Weighted clusters for the transverse-field Ising antiferromagnet on the trellis lattice with centred triangles, J = (0.2, 0.4, 0.3, 0.3, 1), h = 1.2

Spins 1/2 with Pauli matrices X, Y, Z sit on the infinite trellis lattice with centred triangles. Its 2D cell has four sites (A1, A2, B1, B2), and A1(1,0) is A1 shifted by (1,0) cells. Each cell's eleven bonds form five symmetry classes:
class 1, J₁ = 0.2: A1–A1(1,0), A2–A2(1,0) (making chains)
class 2, J₂ = 0.4: A1–A2, A1–A2(1,0) (making chains)
class 3, J₃ = 0.3: A1–A2(0,1) (making dimers)
class 4, J₄ = 0.3: A1–B1, A2–B2 (spokes, making dimers)
class 5, J₅ = 1: A1–B2, A1–B2(1,0), A2–B1, A2–B1(−1,0) (spokes, making chains)
H = Σ J ZᵢZⱼ − h Σ Xᵢ counts each bond once, with h = 1.2. Bound the ground-state energy per site, e.

Bounds are rounded outwards (lower ones down, upper ones up). Gaps and percentages come from the printed numbers.

Let z₁, z₂, z₃, z₄, z₅ be the means of ⟨ZZ⟩ over each class and x(A), x(B) those of ⟨X⟩ over each letter's sites. Then e = 0.1 z₁ + 0.2 z₂ + 0.075 z₃ + 0.15 z₄ + z₅ − 0.6 x(A) − 0.6 x(B). A site's X term anticommutes with its half of its bonds, of norm 1.9 at an A site and 1.15 at a B site. Their squares add, so e ≥ −(1/2)√(1.2² + 1.9²) − (1/2)√(1.2² + 1.15²) ≥ −1.9547.

Any state bounds e from above. These repeat a unit along the given cell vectors, perhaps with commuting or disjoint gates on top, so that interval arithmetic can evaluate them on the infinite lattice.
optimized unit | repeated by | e ≤
four unentangled spins | (1,0) (0,1) | −1.3817
four spins with 11 commuting gates exp(−iθSᶻSᶻ), one a bond, in local axes | (1,0) (0,1) | −1.4120
one 16-site cluster | (3,1) (1,−1) | −1.4110
one 16-site cluster joined by two 4-site gates | (3,−1) (1,1) | −1.4179

For Anderson's cluster bound, spread one cell's total couplings, 0.4 for z₁, 0.8 for z₂, 0.3 for z₃, 0.6 for z₄, 4 for z₅, −2.4 for x(A) and −2.4 for x(B), over the matching terms in a cluster, to make an operator W. Averaged over its symmetry copies, ⟨W⟩ = 4e in the ground state, so e ≥ λ/4 for its lowest eigenvalue λ. The weights can be tuned, and other terms added with weights that cancel over equivalent places, since neither changes that average. These are five of 37 clusters tried with tuned weights, each the best trade-off of bound and simplicity in its size range, except IV, picked as a weaker contrast:
I, a class-5 bond with five of its seven neighbours: A1, B2, A2, A1(−1,0), A2(1,0), B2(1,0), A2(0,1)
II, A1 with seven of its eight neighbours: A1, A2(0,1), A2, A2(1,0), B2, B2(1,0), A1(1,0), A1(−1,0)
III, A1 with its eight neighbours and two further sites: A1, B1, A2(0,1), A2, A2(1,0), B2, B2(1,0), A1(1,0), A1(−1,0), B1(0,1), B1(−1,1)
IV, a triangle with eight of its twelve neighbours: A1, A2, A2(1,0), B2, B2(1,0), A1(1,0), A1(−1,0), B1(1,0), B1(−1,0), A1(0,−1), A1(1,−1)
V, A1 with its eight neighbours and four further sites: A1, B1, A2(0,1), A2, A2(1,0), B2, B2(1,0), A1(1,0), A1(−1,0), A2(1,1), A2(−1,1), B1(0,1), B1(−1,1)

The table has certified lower bounds on e, with the number of free weights in brackets. The gap is from a row's best bound to the best trial state's energy, relative to that energy's magnitude, 1.4179.
cluster | sites | bonds by class | equal weights | tuned weights | added pair terms | added three-site terms | gap | seconds
I | 7 | 2+3+1+2+3 | −1.6037 | −1.4468 (11) | −1.4433 (32) | −1.4429 (119) | 1.8% | 1
II | 8 | 3+4+1+2+4 | −1.5388 | −1.4406 (6) | −1.4402 (12) | −1.4399 (35) | 1.6% | 0.7
III | 11 | 3+4+1+3+8 | −1.4891 | −1.4379 (11) | −1.4338 (35) | not run | 1.1% | 5
IV | 11 | 4+4+2+4+6 | −1.5544 | −1.4530 (10) | −1.4464 (31) | not run | 2.0% | 4
V | 13 | 5+4+3+3+10 | −1.4638 | −1.4356 (15) | −1.4312 (63) | not run | 0.94% | 63
On V, tuned weights close 61% of the gap from −1.4638 and added pair terms 9.6%. The 8 sites of II beat the 11 of IV by 0.0065.

Number the sites of II from 1 to 8. Each row's terms share its weight evenly.
for | terms | equal weight | mean in a ground state of that W | tuned weight
z₁ | 1–7, 1–8 | 4/15 | 0.628 | 0.372
z₁ | 3–4 | 2/15 | −0.120 | 0.028
z₂ | 1–3, 1–4 | 0.4 | −0.162 | 0.719
z₂ | 3–8, 4–7 | 0.4 | −0.166 | 0.081
z₃ | 1–2 | 0.3 | −0.484 | 0.3
z₄ | 3–5, 4–6 | 0.6 | 0.084 | 0.6
z₅ | 1–5, 1–6 | 2 | −0.677 | 2.85
z₅ | 5–8, 6–7 | 2 | −0.646 | 1.15
x(A) | 1 | −0.4 | 0.477 | −2.065
x(A) | 2 | −0.4 | 0.868 | −0.122
x(A) | 3, 4 | −0.8 | 0.968 | 0
x(A) | 7, 8 | −0.8 | 0.693 | −0.213
x(B) | 5, 6 | −2.4 | 0.653 | −2.4
Equal weights let x(A) be 0.477 on site 1 but 0.968 on the equivalent site 3. Tuning gives these two terms the weights −2.1 and 0, and both means become 0.744 in a mixture of the tuned W's lowest states. With these rounded weights, interval Cholesky factorization proves W ≥ −5.7625, so e ≥ −1.4407. The table's −1.4406 comes from a separate certificate, with the weights tuned to seven decimals.

The best lower bound is the table's entry for V with added pair terms, whose certificate isn't printed. So −1.4312 ≤ e ≤ −1.4179, which is 0.0362 to 0.0495 below the unentangled state's −1.3817. Diagonalizing 16 sites with periods (3,−1) (1,1) gives an uncertified −1.4269.
uncertified mean | optimum of cluster V | best trial state | difference × coefficient in e
z₁ | 0.3961 | 0.4661 | 0.0070
z₂ | −0.3775 | −0.4543 | −0.0154
z₃ | −0.3668 | −0.4252 | −0.0044
z₄ | 0.2795 | 0.3645 | 0.0128
z₅ | −0.5004 | −0.5384 | −0.0380
x(A) | 0.7375 | 0.6830 | 0.0327
x(B) | 0.7780 | 0.7471 | 0.0185
The last column adds up to 0.0132, which differs from cluster V's gap of 0.0133 owing to rounding.

Retuning cluster III, without added terms, at other values of h gives these bounds, beside some of its uncertified means:
h | e ≥ | x(A) | x(B)
0.45 | −1.0766 | 0.20 | 0.27
0.7 | −1.1525 | 0.33 | 0.43
0.95 | −1.2700 | 0.53 | 0.61
1.45 | −1.6412 | 0.85 | 0.86
1.7 | −1.8613 | 0.90 | 0.90
2.2 | −2.3241 | 0.94 | 0.95
Used as a trial state at another h, the original ground state has energy e + (−0.5 x(A) − 0.5 x(B))(h − 1.2), which can't be below that row's bound. Since e ≤ −1.4179, h = 1.7 gives 0.5 x(A) + 0.5 x(B) ≤ (−1.8613 + 1.4179)/(−0.5) ≤ 0.887 and h = 0.95 gives 0.5 x(A) + 0.5 x(B) ≥ (−1.2700 + 1.4179)/0.25 ≥ 0.591.